Checking a proposed bound for the Majorana–Hubbard model on a graph of six sites and seven bonds

The γᵢ are Hermitian, with γᵢγⱼ + γⱼγᵢ = 2δᵢⱼ, and act on 8 states, of both fermion parities. A string is a Hermitian product such as iγ₁γ₂, and squares to 1. A bound on the lowest eigenvalue E₀ is claimed by adding the numbered lines. Is the proof sound, and is the claim true?
  (a) H = −iγ₁γ₂ − iγ₁γ₃ − iγ₂γ₄ − iγ₃γ₄ + iγ₃γ₅ + iγ₄γ₅ + iγ₅γ₆ + γ₁γ₂γ₃γ₄
    (1) −iγ₁γ₃ − iγ₂γ₄ + γ₁γ₂γ₃γ₄ ≥ −1, as the strings commute, and their product keeps the three terms from all being negative
    (2) −iγ₁γ₂ ≥ −1
    (3) −iγ₃γ₄ + iγ₃γ₅ + iγ₄γ₅ + iγ₅γ₆ ≥ −2, as these anticommute
    Claim: E₀ ≥ −4
  (b) H = −iγ₁γ₂ − iγ₁γ₃ − iγ₂γ₄ − iγ₃γ₄ − iγ₃γ₅ − iγ₄γ₅ − iγ₅γ₆ + 2γ₁γ₂γ₃γ₄
    (1) −iγ₁γ₃ − iγ₂γ₄ + 2γ₁γ₂γ₃γ₄ ≥ −2, as one term is frustrated
    (2) −iγ₁γ₂ ≥ −1
    (3) −iγ₃γ₄ ≥ −1
    (4) −iγ₃γ₅ − iγ₄γ₅ − iγ₅γ₆ ≥ −1, as when one string is ±1 the rest have mean 0
    Claim: E₀ ≥ −5
  (c) H = 3iγ₁γ₂ + 3iγ₁γ₃ + 3iγ₂γ₄ + 3iγ₃γ₄ + 3iγ₃γ₅ + 3iγ₄γ₅ + 3iγ₅γ₆ + γ₁γ₂γ₃γ₄
    (1) 3iγ₁γ₃ + 3iγ₂γ₄ + γ₁γ₂γ₃γ₄ ≥ −5, as one term is frustrated
    (2) 3iγ₁γ₂ ≥ −3
    (3) 3iγ₃γ₄ + 3iγ₃γ₅ + 3iγ₄γ₅ + 3iγ₅γ₆ ≥ −6, as these anticommute
    Claim: E₀ ≥ −14

Proved bounds are rounded outwards (lower ones down, upper ones up). Percentages come from the rounded numbers as printed.

(a) Line by line:
(1) (−iγ₁γ₃)(−iγ₂γ₄) = γ₁γ₂γ₃γ₄, so when the first two terms are negative the third is positive. The cheapest term to give up leaves −1.
(2) (−iγ₁γ₂)² = 1, so the minimum is −1.
(3) iγ₃γ₄ and iγ₅γ₆ commute, and leave the cross term 2(−iγ₃γ₄)(iγ₅γ₆) = 2γ₃γ₄γ₅γ₆. The square is 4 + 2γ₃γ₄γ₅γ₆, so the minimum is −√6, not −2.
The left sides add up to H. With line (3) corrected, the argument proves only E₀ ≥ −1 − 1 − √6 = −2 − √6 ≥ −4.4495, against the claimed −4.

For an upper bound, start from the state with iγ₁γ₂ = iγ₃γ₄ = 1, iγ₅γ₆ = −1. With c = cos θ and s = sin θ, U = exp(iθG/2) has U†PU = cP + i·sPG if P anticommutes with G. Apply U in turn for
  G = iγ₄γ₆, c₁ = 24/25, s₁ = 7/25
  G = iγ₃γ₆, c₂ = 24/25, s₂ = 7/25
Only products of the fixed strings have nonzero means in the starting state, so ⟨iγ₁γ₂⟩ = 1, ⟨iγ₁γ₃⟩ = ⟨iγ₂γ₄⟩ = 0, ⟨iγ₃γ₄⟩ = c₁c₂ = 576/625, ⟨iγ₃γ₅⟩ = −c₁s₂ = −168/625, ⟨iγ₄γ₅⟩ = −s₁ = −7/25, ⟨iγ₅γ₆⟩ = ⟨γ₁γ₂γ₃γ₄⟩ = −c₁c₂ = −576/625. This gives ⟨H⟩ = −1 − 576/625 − 168/625 − 7/25 − 576/625 − 576/625 = −4.3136. That is below the claimed bound, so the claim is false.

Hence −4.4495 ≤ E₀ ≤ −4.3136, a gap of 3.2% of the trial energy's depth below the spectrum's mean (at 0). Numerically (uncertified) E₀ ≈ −4.3525, so the lower bound has 71% of the slack.

(b) Line by line:
(1) (−iγ₁γ₃)(−iγ₂γ₄) = γ₁γ₂γ₃γ₄, so when the first two terms are negative the third is positive. The cheapest term to give up leaves −2.
(2) (−iγ₁γ₂)² = 1, so the minimum is −1.
(3) (−iγ₃γ₄)² = 1, so the minimum is −1.
(4) (−iγ₃γ₅ − iγ₄γ₅ − iγ₅γ₆)² = 3, so the minimum is −√3, not −1. It is reached where no one string is ±1.
The left sides add up to H. With line (4) corrected, the argument proves only E₀ ≥ −2 − 1 − 1 − √3 = −4 − √3 ≥ −5.7321, against the claimed −5.

For an upper bound, start from the state with iγ₁γ₂ = iγ₃γ₄ = iγ₅γ₆ = 1. Apply U in turn for
  G = iγ₃γ₆, c₁ = 24/25, s₁ = 7/25
  G = iγ₄γ₆, c₂ = 24/25, s₂ = 7/25
Then ⟨iγ₁γ₂⟩ = 1, ⟨iγ₁γ₃⟩ = ⟨iγ₂γ₄⟩ = 0, ⟨iγ₃γ₄⟩ = ⟨iγ₅γ₆⟩ = c₁c₂ = 576/625, ⟨iγ₃γ₅⟩ = s₁ = 7/25, ⟨iγ₄γ₅⟩ = c₁s₂ = 168/625, ⟨γ₁γ₂γ₃γ₄⟩ = −c₁c₂ = −576/625. This gives ⟨H⟩ = −1 − 576/625 − 7/25 − 168/625 − 576/625 + 2·(−576/625) = −5.2352. That is below the claimed bound, so the claim is false.

Hence −5.7321 ≤ E₀ ≤ −5.2352, a gap of 9.5% of the trial energy's depth below the spectrum's mean (at 0). Numerically E₀ ≈ −5.2582, so the lower bound has 95% of the slack.

(c) Line by line:
(1) (iγ₁γ₃)(iγ₂γ₄) = γ₁γ₂γ₃γ₄, so when the first two terms are negative the third is positive. The cheapest term to give up leaves −5.
(2) (3iγ₁γ₂)² = 9, so the minimum is −3.
(3) iγ₃γ₄ and iγ₅γ₆ commute, and leave the cross term 2(3iγ₃γ₄)(3iγ₅γ₆) = −18γ₃γ₄γ₅γ₆. The square is 36 − 18γ₃γ₄γ₅γ₆, so the minimum is −3√6, not −6.
The left sides add up to H. With line (3) corrected, the argument proves only E₀ ≥ −5 − 3 − 3√6 = −8 − 3√6 ≥ −15.3485, against the claimed −14.

For an upper bound, start from the state with iγ₁γ₂ = iγ₃γ₄ = iγ₅γ₆ = −1. Apply U in turn for
  G = iγ₃γ₅, c₁ = 12/13, s₁ = −5/13
  G = iγ₄γ₅, c₂ = 12/13, s₂ = 5/13
Then ⟨iγ₁γ₂⟩ = −1, ⟨iγ₁γ₃⟩ = ⟨iγ₂γ₄⟩ = 0, ⟨iγ₃γ₄⟩ = ⟨iγ₅γ₆⟩ = ⟨γ₁γ₂γ₃γ₄⟩ = −c₁c₂ = −144/169, ⟨iγ₃γ₅⟩ = −c₁s₂ = −60/169, ⟨iγ₄γ₅⟩ = s₁ = −5/13. This gives ⟨H⟩ = 3·(−1) + 3·(−144/169) + 3·(−60/169) + 3·(−5/13) + 3·(−144/169) − 144/169 = −1890/169 ≤ −11.1834. That does not contradict the claim.

On any set of mutually anticommuting strings P, Σ⟨P⟩² ≤ 1, because the operator Σ⟨P⟩P has the mean Σ⟨P⟩² and squares to that same number. These inequalities can be added with weights. The weighted sets
  3 × {iγ₁γ₂, iγ₁γ₃}
  3 × {iγ₁γ₂, iγ₂γ₄}
  4 × {iγ₁γ₃, iγ₃γ₄, iγ₃γ₅}
  4 × {iγ₂γ₄, iγ₃γ₄, iγ₄γ₅}
  2 × {iγ₃γ₅, iγ₄γ₅, γ₁γ₂γ₃γ₄}
  6 × {iγ₃γ₅, iγ₄γ₅, iγ₅γ₆}
add up to 6⟨iγ₁γ₂⟩² + 7⟨iγ₁γ₃⟩² + 7⟨iγ₂γ₄⟩² + 8⟨iγ₃γ₄⟩² + 12⟨iγ₃γ₅⟩² + 12⟨iγ₄γ₅⟩² + 6⟨iγ₅γ₆⟩² + 2⟨γ₁γ₂γ₃γ₄⟩² ≤ 22. By Cauchy–Schwarz, with each squared coupling divided by its coefficient in that sum,
  ⟨H⟩² ≤ 22·(9/6 + 9/7 + 9/7 + 9/8 + 9/12 + 9/12 + 9/6 + 1/2) = 5357/28,
so E₀ ≥ −13.8319. The claim is true, though its proof was not sound.

Hence −13.8319 ≤ E₀ ≤ −11.1834, a gap of 24% of the trial energy's depth below the spectrum's mean (at 0). Numerically E₀ ≈ −11.4018, so the lower bound has 92% of the slack.